Squares of differential operators for a position-dependent mass

(a) On the line, with p = −i d/dx, let H = 4px²p + p² + 2x⁴ − 2x. Enclose E₀, the infimum of ⟨H⟩.
(b) As in (a), with H = 4px²p + p² + 4x⁴ − 2x.
(c) As in (a), with H = 4px²p + p² + 6x⁴ − 2x.

Bounds are rounded outwards (lower ones down, upper ones up). Gaps and percentages come from the rounded numbers as printed.

(a) H is real, so take ψ real. Products are reduced by parts: ∫fψψ′ = −½∫f′ψ².

The squares
  2‖x²ψ + (1/3)ψ′ − (1/3)ψ‖² = ⟨(2/9)p² + 2x⁴ − (4/3)x² − (4/3)x + 2/9⟩
  4‖xψ′‖² = ⟨4px²p⟩
  (7/9)‖ψ′ + (9/7)xψ − (5/14)ψ‖² = ⟨(7/9)p² + (9/7)x² − (5/7)x − 227/252⟩
  (1/21)‖xψ + (1/2)ψ‖² = ⟨(1/21)x² + (1/21)x + 1/84⟩
add up to ⟨H − 2/3⟩, so E₀ ≥ 2/3 > 0.66.

Mixing xψ′ into the squares does better:
  2‖x²ψ + (11/8)xψ′ − (1/12)ψ′ + (11/24)ψ‖² = ⟨(121/32)px²p − (11/24)pxp + (1/72)p² + 2x⁴ − (77/12)x² + (1/3)x − 121/144⟩
  (7/32)‖xψ′ + (22/21)ψ′ + (16/7)xψ − (1/21)ψ‖² = ⟨(7/32)px²p + (11/24)pxp + (121/504)p² + (8/7)x² − (22/21)x − 517/1008⟩
  (47/63)‖ψ′ + (249/94)xψ − (31/94)ψ‖² = ⟨(47/63)p² + (6889/1316)x² − (2573/1974)x − 22445/11844⟩
  (11/282)‖xψ + (5/22)ψ‖² = ⟨(11/282)x² + (5/282)x + 25/12408⟩
These add up to ⟨H − 857/264⟩, so E₀ ≥ 857/264 > 3.24.

The state e^(−x²) has ⟨px²p⟩ = 3/4, ⟨p²⟩ = 1, ⟨x⁴⟩ = 3/16 and ⟨x⟩ = 0, so E₀ ≤ 3 + 1 + 3/8 = 35/8 < 4.38.

So 3.24 ≤ E₀ ≤ 4.38, a gap of 40% of the height above the least value of H's Weyl symbol (2.82). Numerically (uncertified) E₀ ≈ 3.878. On the same scale the lower bounds 0.66 and 3.24 miss it by 114% and 23%, and the upper by 18%.

(b) The squares
  4‖x²ψ + (3/20)ψ′ − (3/10)ψ‖² = ⟨(9/100)p² + 4x⁴ − (12/5)x² − (6/5)x + 9/25⟩
  4‖xψ′‖² = ⟨4px²p⟩
  (91/100)‖ψ′ + (20/13)xψ − (22/91)ψ‖² = ⟨(91/100)p² + (28/13)x² − (44/65)x − 3064/2275⟩
  (16/65)‖xψ − (1/4)ψ‖² = ⟨(16/65)x² − (8/65)x + 1/65⟩
add up to ⟨H − 34/35⟩, so E₀ ≥ 34/35 > 0.97.

Mixing xψ′ into the squares does better:
  4‖x²ψ + (31/32)xψ′ − (1/32)ψ′ + (5/16)ψ‖² = ⟨(961/256)px²p − (31/128)pxp + (1/256)p² + 4x⁴ − (73/8)x² + (1/4)x − 105/128⟩
  (63/256)‖xψ′ + (31/63)ψ′ + (64/63)xψ + (10/63)ψ‖² = ⟨(63/256)px²p + (31/128)pxp + (961/16128)p² + (16/63)x² − (53/126)x − 419/2688⟩
  (59/63)‖ψ′ + (725/236)xψ − (5/16)ψ‖² = ⟨(59/63)p² + (525625/59472)x² − (3625/2016)x − 14975/5376⟩
  (31/944)‖xψ − (59/124)ψ‖² = ⟨(31/944)x² − (1/32)x + 59/7936⟩
These add up to ⟨H − 14897/3968⟩, so E₀ ≥ 14897/3968 > 3.75.

The state e^(−5x²/4) has ⟨px²p⟩ = 3/4, ⟨p²⟩ = 5/4, ⟨x⁴⟩ = 3/25 and ⟨x⟩ = 0, so E₀ ≤ 3 + 5/4 + 12/25 = 473/100 = 4.73.

So 3.75 ≤ E₀ ≤ 4.73, a gap of 32% of the height above the least value of H's Weyl symbol (3.09). Numerically (uncertified) E₀ ≈ 4.343. On the same scale the lower bounds 0.97 and 3.75 miss it by 109% and 19%, and the upper by 13%.

(c) The squares
  6‖x²ψ + (1/9)ψ′ − (5/18)ψ‖² = ⟨(2/27)p² + 6x⁴ − (10/3)x² − (4/3)x + 25/54⟩
  4‖xψ′‖² = ⟨4px²p⟩
  (25/27)‖ψ′ + (9/5)xψ − (4/25)ψ‖² = ⟨(25/27)p² + 3x² − (8/15)x − 1109/675⟩
  (1/3)‖xψ − (1/5)ψ‖² = ⟨(1/3)x² − (2/15)x + 1/75⟩
add up to ⟨H − 7/6⟩, so E₀ ≥ 7/6 > 1.16.

Mixing xψ′ into the squares does better:
  6‖x²ψ + (13/16)xψ′ − (1/96)ψ′ + (1/4)ψ‖² = ⟨(507/128)px²p − (13/128)pxp + (1/1536)p² + 6x⁴ − (93/8)x² + (1/8)x − 27/32⟩
  (5/128)‖xψ′ + (13/10)ψ′ + (32/5)xψ + (4/5)ψ‖² = ⟨(5/128)px²p + (13/128)pxp + (169/2560)p² + (8/5)x² − (1/10)x − 53/160⟩
  (14/15)‖ψ′ + (183/56)xψ − (21/64)ψ‖² = ⟨(14/15)p² + (11163/1120)x² − (1281/640)x − 30203/10240⟩
  (13/224)‖xψ − (21/104)ψ‖² = ⟨(13/224)x² − (3/128)x + 63/26624⟩
These add up to ⟨H − 27437/6656⟩, so E₀ ≥ 27437/6656 > 4.12.

The state e^(−3x²/2) has ⟨px²p⟩ = 3/4, ⟨p²⟩ = 3/2, ⟨x⁴⟩ = 1/12 and ⟨x⟩ = 0, so E₀ ≤ 3 + 3/2 + 1/2 = 5.

So 4.12 ≤ E₀ ≤ 5.00, a gap of 27% of the height above the least value of H's Weyl symbol (3.30). Numerically (uncertified) E₀ ≈ 4.647. On the same scale the lower bounds 1.16 and 4.12 miss it by 106% and 16%, and the upper by 11%.